Proving the ground-state spin of an eight-site piece of the triangular lattice as a hopping varies

The sites, with one orbital each, lie on a triangular grid:

 1       2
   3   4   5   6
     7       8

The 10 nearest-neighbour bonds are 3–4–5–6, 1–3, 2–4, 2–5, 3–7, 4–7, 5–8 and 6–8. The Hamiltonian is H = −t Σ hᵢⱼ + U Σ nᵢ↑nᵢ↓ + V Σ (nᵢ − 1)(nⱼ − 1), where hᵢⱼ = Σσ (c†ᵢσ cⱼσ + h.c.) hops along a bond. Here t = −1, U = 6 and V = 2 on the bonds, so energies are in units of |t|.

Let H(λ) be this Hamiltonian with the hopping on 3–7 multiplied by λ. E(S) is the finite model's lowest energy with four electrons and total spin S. Which spin is lowest at each point of 1 ≤ λ ≤ 2.4?

Lower bounds are rounded down, intervals where the spin is proved are rounded inwards, and those that contain a crossing outwards. Percentages come from the printed intervals.

Values on a grid prove nothing in between, but each E is a minimum of functions linear in λ, and so is concave. It therefore lies above the chord through any two lower bounds, between their points, and below the straight line ⟨H(λ)⟩ of any one trial state, whose slope is that state's hopping energy on the scaled bonds per unit λ. The lower bounds below come from verified Cholesky factorizations (the numbers of multiplets are 336 for S = 0 and 378 for S = 1; 0.4 s in all), and the lines from the lowest state at each point, rounded upwards.

λ | E(0) ≥ | line above E(0) | E(1) ≥ | line above E(1) | other spins ≥
1 | −3.6866 | −3.1485 − 0.538λ | −3.7509 | −3.4751 − 0.2757λ | −3.5569
1.4 | −3.9279 | −3.0091 − 0.6562λ | −3.9311 | −3.1037 − 0.5909λ | −3.8081
1.5 | −3.9946 | −2.9784 − 0.6773λ | −3.9925 | −3.0413 − 0.634λ | −3.8764
1.7 | −4.1339 | −2.9198 − 0.714λ | −4.1257 | −2.9461 − 0.6938λ | −4.0184
2 | −4.3550 | −2.838 − 0.7584λ | −4.3431 | −2.8402 − 0.7513λ | −4.2428
2.4 | −4.7227 | −0.7953 − 1.6363λ | −4.6546 | −2.7269 − 0.8032λ | −4.5591

The lines above E(0) from λ = 2 and 2.4 meet at λ ≈ 2.3268, at a height of −4.6026. The nearest rival chord, under E(1), is at −4.5976 there and clears both ends too, so S = 0 on that whole interval. Between λ = 1.4 and 1.5, the chord under E(0) minus the line −3.1037 − 0.5909λ above E(1) goes from 0.00306 to −0.00455, which gives S = 1 from 1.4 up to 1.440. Between λ = 1.5 and 1.4, the chord under E(1) minus the line −2.9784 − 0.6773λ above E(0) goes from 0.00185 to −0.00448, which gives S = 0 from 1.5 down to 1.471. The points were chosen one at a time, each near the middle of a long stretch that was still open. Using every interval's chords and the lines from its two ends, they decide this much:

point added | proved | share of the range left open
1 and 2.4 | S = 1 on (1, 1.13); S = 0 on (2.34, 2.4) | 86%
2 | S = 1 on (1, 1.16); S = 0 on (1.93, 2.4) | 55%
1.5 | S = 1 on (1, 1.18); S = 0 on (1.5, 1.57) and (1.8, 2.4) | 39%
1.4 | S = 1 on (1, 1.44); S = 0 on (1.48, 1.57) and (1.8, 2.4) | 19%
1.7 | S = 1 on (1, 1.44); S = 0 on (1.471, 2.4) | 2.2%

The triplet and the singlet cross somewhere in 1.440 ≤ λ ≤ 1.471. At λ = 1.5 their lines' slopes are −0.634 and −0.6773, so raising λ favours the singlet.